Low levels of a rounded cone in two dimensions, bounded by tangent power laws

In the continuum in two dimensions, H = −∇² + V(r) (ħ = 1, mass ½), with V(r) = 100√(1 + r²). A level (n,ℓ) has n radial nodes and angular momentum ℓ. Bound (0,0), (0,1), (0,2), (1,1), (0,3), (2,0), (1,2), (2,1) and (3,0), with errors relative to each level's kinetic energy.

Bounds are rounded outwards (lower ones down, upper ones up). Errors and gaps come from the printed numbers.

Here V′ = 100r/√(1 + r²) is positive, and V″ = 100/(1 + r²)^(3/2). If V is a convex function of h(r), each tangent c + a h lies below V and bounds every level from below, by min–max. Concavity gives upper bounds. Any contact radius t is valid. The tables round the best t, and give the tangent's a and c, the level in the potential a h, and the bound that results. Errors are measured from the middle of the node count's intervals, in the last table.

For h = −1/r, rV″ + 2V′ = 100r(3 + 2r²)/(1 + r²)^(3/2) is positive, so V is convex in h. Then a = 100t³/√(1 + t²) and c = 100(1 + 2t²)/√(1 + t²). The Coulomb levels give E ≥ c − 0.25a²/N², with N = n + ℓ + 0.5. This is best where t³V′ = 100t⁴/√(1 + t²) equals 2N².
level | N | t | a | c | level of a h | lower | error
(0,0) | 0.5 | 0.27 | 1.9003 | 110.619 | −3.611 | 107.00 | 101%
(0,1) | 1.5 | 0.47 | 9.396 | 130.49 | −9.81 | 120.6 | 49%
(0,2) | 2.5 | 0.62 | 20.256 | 150.33 | −16.41 | 133.9 | 32%
(1,1) | 2.5 | 0.62 | 20.256 | 150.33 | −16.41 | 133.9 | 75%
(0,3) | 3.5 | 0.74 | 32.57 | 168.42 | −21.65 | 146.7 | 24%
(2,0) | 2.5 | 0.62 | 20.256 | 150.33 | −16.41 | 133.9 | 102%
(1,2) | 3.5 | 0.74 | 32.57 | 168.42 | −21.65 | 146.7 | 59%
(2,1) | 3.5 | 0.74 | 32.57 | 168.42 | −21.65 | 146.7 | 84%
(3,0) | 3.5 | 0.74 | 32.57 | 168.42 | −21.65 | 146.7 | 103%

For h = r², rV″ − V′ = −100r³/(1 + r²)^(3/2) is negative, so V is concave in h. Then a = 50/√(1 + t²) and c = 50(2 + t²)/√(1 + t²). The oscillator gives E ≤ c + M√a, with M = 4n + 2ℓ + 2. This is best where t³V′ = 100t⁴/√(1 + t²) equals 0.5M².
level | M | t | a | c | level of a h | upper | error
(0,0) | 2 | 0.38 | 46.739 | 100.2275 | 13.6732 | 113.91 | 3.2%
(0,1) | 4 | 0.55 | 43.8108 | 100.8744 | 26.4759 | 127.36 | 2.9%
(0,2) | 6 | 0.68 | 41.346 | 101.811 | 38.581 | 140.40 | 2.7%
(1,1) | 8 | 0.8 | 39.04 | 103.07 | 49.99 | 153.1 | 5.4%
(0,3) | 8 | 0.8 | 39.043 | 103.075 | 49.988 | 153.07 | 2.5%
(2,0) | 10 | 0.91 | 36.98 | 104.58 | 60.81 | 165.4 | 6.4%
(1,2) | 10 | 0.91 | 36.98 | 104.58 | 60.81 | 165.4 | 5.4%
(2,1) | 12 | 1.01 | 35.179 | 106.24 | 71.17 | 177.5 | 7.2%
(3,0) | 14 | 1.1 | 33.63 | 107.96 | 81.19 | 189.2 | 8.1%

For h = r, V″ = 100/(1 + r²)^(3/2) is positive, so V is convex in h. Then a = 100t/√(1 + t²) and c = 100/√(1 + t²). By scaling, E ≥ c + ε a^(2/3), where ε is a node-count bound for −∇² + r.
level | ε | t | a | c | level of a h | lower | error
(0,0) | 1.7372 | 0.36 | 33.872 | 94.089 | 18.186 | 112.27 | 21%
(0,1) | 2.872 | 0.53 | 46.83 | 88.36 | 37.31 | 125.6 | 11%
(0,2) | 3.8175 | 0.67 | 55.66 | 83.08 | 55.65 | 138.7 | 6.3%
(1,1) | 4.493 | 0.76 | 60.51 | 79.62 | 69.25 | 148.8 | 13%
(0,3) | 4.6581 | 0.79 | 61.99 | 78.47 | 72.96 | 151.4 | 4.3%
(2,0) | 5.1697 | 0.86 | 65.20 | 75.82 | 83.75 | 159.5 | 14%
(1,2) | 5.2629 | 0.87 | 65.64 | 75.44 | 85.64 | 161.0 | 9.7%
(2,1) | 5.8671 | 0.95 | 68.87 | 72.50 | 98.58 | 171.0 | 12%
(3,0) | 6.474 | 1.04 | 72.083 | 69.31 | 112.13 | 181.4 | 12%

A validated node count gives the true levels. They are shown with the gap between the best bounds above, the uncertified kinetic energy and mean radius, and the local power 1 + rV″/V′ there:
level | E between | envelope gap | ⟨T⟩ | ⟨r⟩ | power
(0,0) | 113.696 and 113.697 | 25% | 6.65 | 0.343 | 1.89
(0,1) | 126.984 and 126.985 | 14% | 12.9 | 0.522 | 1.79
(0,2) | 139.897 and 139.898 | 9.0% | 18.9 | 0.662 | 1.70
(1,1) | 151.81 and 151.82 | 18% | 24.0 | 0.748 | 1.64
(0,3) | 152.465 and 152.466 | 6.8% | 24.5 | 0.782 | 1.62
(2,0) | 163.53 and 163.54 | 20% | 29.0 | 0.837 | 1.59
(1,2) | 163.83 and 163.84 | 15% | 29.2 | 0.860 | 1.57
(2,1) | 175.04 and 175.05 | 19% | 33.9 | 0.938 | 1.53
(3,0) | 186.10 and 186.11 | 20% | 38.4 | 1.02 | 1.49

Of the eight steps between these levels in order of energy, the envelopes prove (0,0) < (0,1), (0,1) < (0,2), (0,2) < (1,1), (0,3) < (2,0), (1,2) < (2,1) and (2,1) < (3,0).